A band-filling lower bound for the infinite-U Hubbard model on the two-leg ladder at n = 7/8

Spin-½ electrons move on an infinite one-dimensional lattice with sites A and B in each cell, and the operators c are projected so that no site is doubly occupied. Each cell's bonds, with the far end's cell offset in brackets, are of two types:
  α (legs): A–A(1), B–B(1), with t = 1
  β (rungs): A–B, with t = 0.7
Each site has three bonds.

  H = −Σ_bonds t T_ij,

with T_ij = Σ_σ (c†_iσ c_jσ + h.c.) and n_i = n_i↑ + n_i↓. There are n = 7/8 electrons per site, or 7/4 per cell, and e is the ground-state energy per site. How well does Pauli's principle for the projected operators bound e?

Bounds are rounded outwards (lower ones down, upper ones up), and a tiny safety margin can shift even round values. Gaps and percentages come from the printed numbers.

All sites are equivalent, so a ground state averaged over lattice symmetries and spin rotations has ⟨n_iσ⟩ = 7/16. The projected operators obey {c_iσ, c†_jσ} = δ_ij (1 − n_i,−σ), so a level ε of the hopping matrix holds at most 9/16 of an electron of each spin. For any μ,
  e ≥ 0.875μ + 2 avg f(ε), with f = min(0, τ) and τ = (9/16)(ε − μ),
where avg is the mean over the levels.

At wave number k the levels solve ε² + (4 cos k)ε + 1.51 + 2 cos 2k = 0. Let w sum the products of t over the walks of j steps from A to each site. By j:
    1: 1 on A(−1), A(1); 0.7 on B. Σw² = 2.49.
    2: 2.49 on A; 1.4 on B(−1), B(1); 1 on A(−2), A(2). Σw² = 12.1201.
    3: 4.543 on B; 4.47 on A(−1), A(1); 2.1 on B(−2), B(2); 1 on A(−3), A(3). Σw² = 71.420649.
    4: 12.1201 on A; 9.772 on B(−1), B(1); 6.94 on A(−2), A(2); 2.8 on B(−3), B(3); 1 on A(−4), A(4). Σw² ≈ 451.89.
The moment M_j = avg ε^j is (−1)^j w at the start, and M_2j = Σw². So M_2 = 2.49, M_4 = 12.1201, M_6 = 71.420649 and M_8 ≈ 451.89, and odd ones vanish. Numbers marked ≈ are rounded from exact fractions, which the later steps use.

A site's |t| add up to 2.7, so x = ε/2.7 lies in [−1, 1], and any polynomial p(x) ≤ f there gives a bound. It suffices that p ≤ 0 and p ≤ τ, which exact root isolation confirms. The mean of x^j is M_j/2.7^j, shown rounded where it is long.
  μ = 2.7: τ = 0.5625ε − 1.51875, p = 1.519x − 1.52, and 2.3625 + 2(−1.52) gives e ≥ −0.6775.
  μ = 1.6: τ = 0.5625ε − 0.9, p = −0.243x⁴ − 0.346x³ − 0.094x² + 1.539x − 0.902, and 1.4 + 2(−0.902 − 0.094 × 83/243 − 0.243 × 0.22806) gives e ≥ −0.5791.
  μ = 1.4: τ = 0.5625ε − 0.7875, p = 0.549x⁶ + 0.182x⁵ − 0.964x⁴ − 0.598x³ + 0.057x² + 1.569x − 0.796, and 1.225 + 2(−0.796 + 0.057 × 83/243 − 0.964 × 0.22806 + 0.549 × 0.18435) gives e ≥ −0.5654.
For the last, with each entry rounded from its exact value:
ε | τ | f | p
−2.7 | −2.306 | −2.306 | −2.307
−2.025 | −1.927 | −1.927 | −1.939
−1.35 | −1.547 | −1.547 | −1.549
−0.675 | −1.167 | −1.167 | −1.179
0 | −0.788 | −0.788 | −0.796
0.675 | −0.408 | −0.408 | −0.413
1.35 | −0.028 | −0.028 | −0.118
2.025 | 0.352 | 0 | −0.004
2.7 | 0.731 | 0 | −0.001

Upper bounds come from trial states. Uncorrelated sites, filled at random, have energy 0. A Fermi sea with one fixed spin direction on each site (a net spin of 0.44 per site) gives e ≤ −0.3125. A matrix-product state of bond dimension 16 gives e ≤ −0.3125, with Sᶻ = 7/8 per cell. A gap is the distance from a lower bound to −0.3125, relative to the energy 0.3125 gained over the uncorrelated sites.

Higher degrees use longer walks:
highest degree allowed | μ | lower bound | gap | seconds
2 | 2.7 | −0.6775 | 117% | 0.2
4 | 1.6 | −0.5791 | 85% | 0.1
6 | 1.4 | −0.5654 | 81% | <0.1
8 | 1.51 | −0.5523 | 77% | 0.1
12 | 1.34 | −0.5422 | 74% | 0.2
16 | 1.34 | −0.5379 | 72% | 0.2
24 | 1.31 | −0.5346 | 71% | 0.4

Without the projection, the degree-24 bound on the free band is −1.3350, a gap of 327%. The table's last row closes 78% of that.

Anderson's bound instead spreads one cell of H − μN over equivalent terms of an operator h on the sites A0 B0 A1 B1 A2 B2, numbered from 1, and takes its lowest level over all particle numbers. Sites are named by position, so B1 is site B of cell 1. The best weights, at μ = 2.7, round to
  h = −2(T_13 + T_24 + T_35 + T_46)/4 − 0.7(T_12 + T_56)/2 − 3.4(n_1 + n_2 + n_5 + n_6)/4 − 2(n_3 + n_4)/2.
With 0, 1, 2, … electrons the lowest levels are about 0.00, −1.81, −3.41, −4.51, −5.17, −5.400, −5.400. The proved minimum gives e ≥ [−5.4001 + 2.7 × 1.75]/2 ≥ −0.3376.
Below, n varies, and new upper bounds are from mean-field states.
n | no projection | degree 24 | cluster | upper bound
1/8 | −0.3319 | −0.3311 | −0.3376 | −0.3125
1/4 | −0.6268 | −0.6123 | −0.6067 | −0.5065
1/2 | −1.0205 | −0.9000 | −0.7987 | −0.6760
3/4 | −1.2679 | −0.8125 | −0.5890 | −0.5065
7/8 | −1.3350 | −0.5346 | −0.3376 | −0.3125
The cluster beats the degree-24 bound at n = 1/4, 1/2, 3/4 and 7/8.

Result: −0.3376 ≤ e ≤ −0.3125, a gap of 8.0%. The lower bound comes from the cluster, as worked above.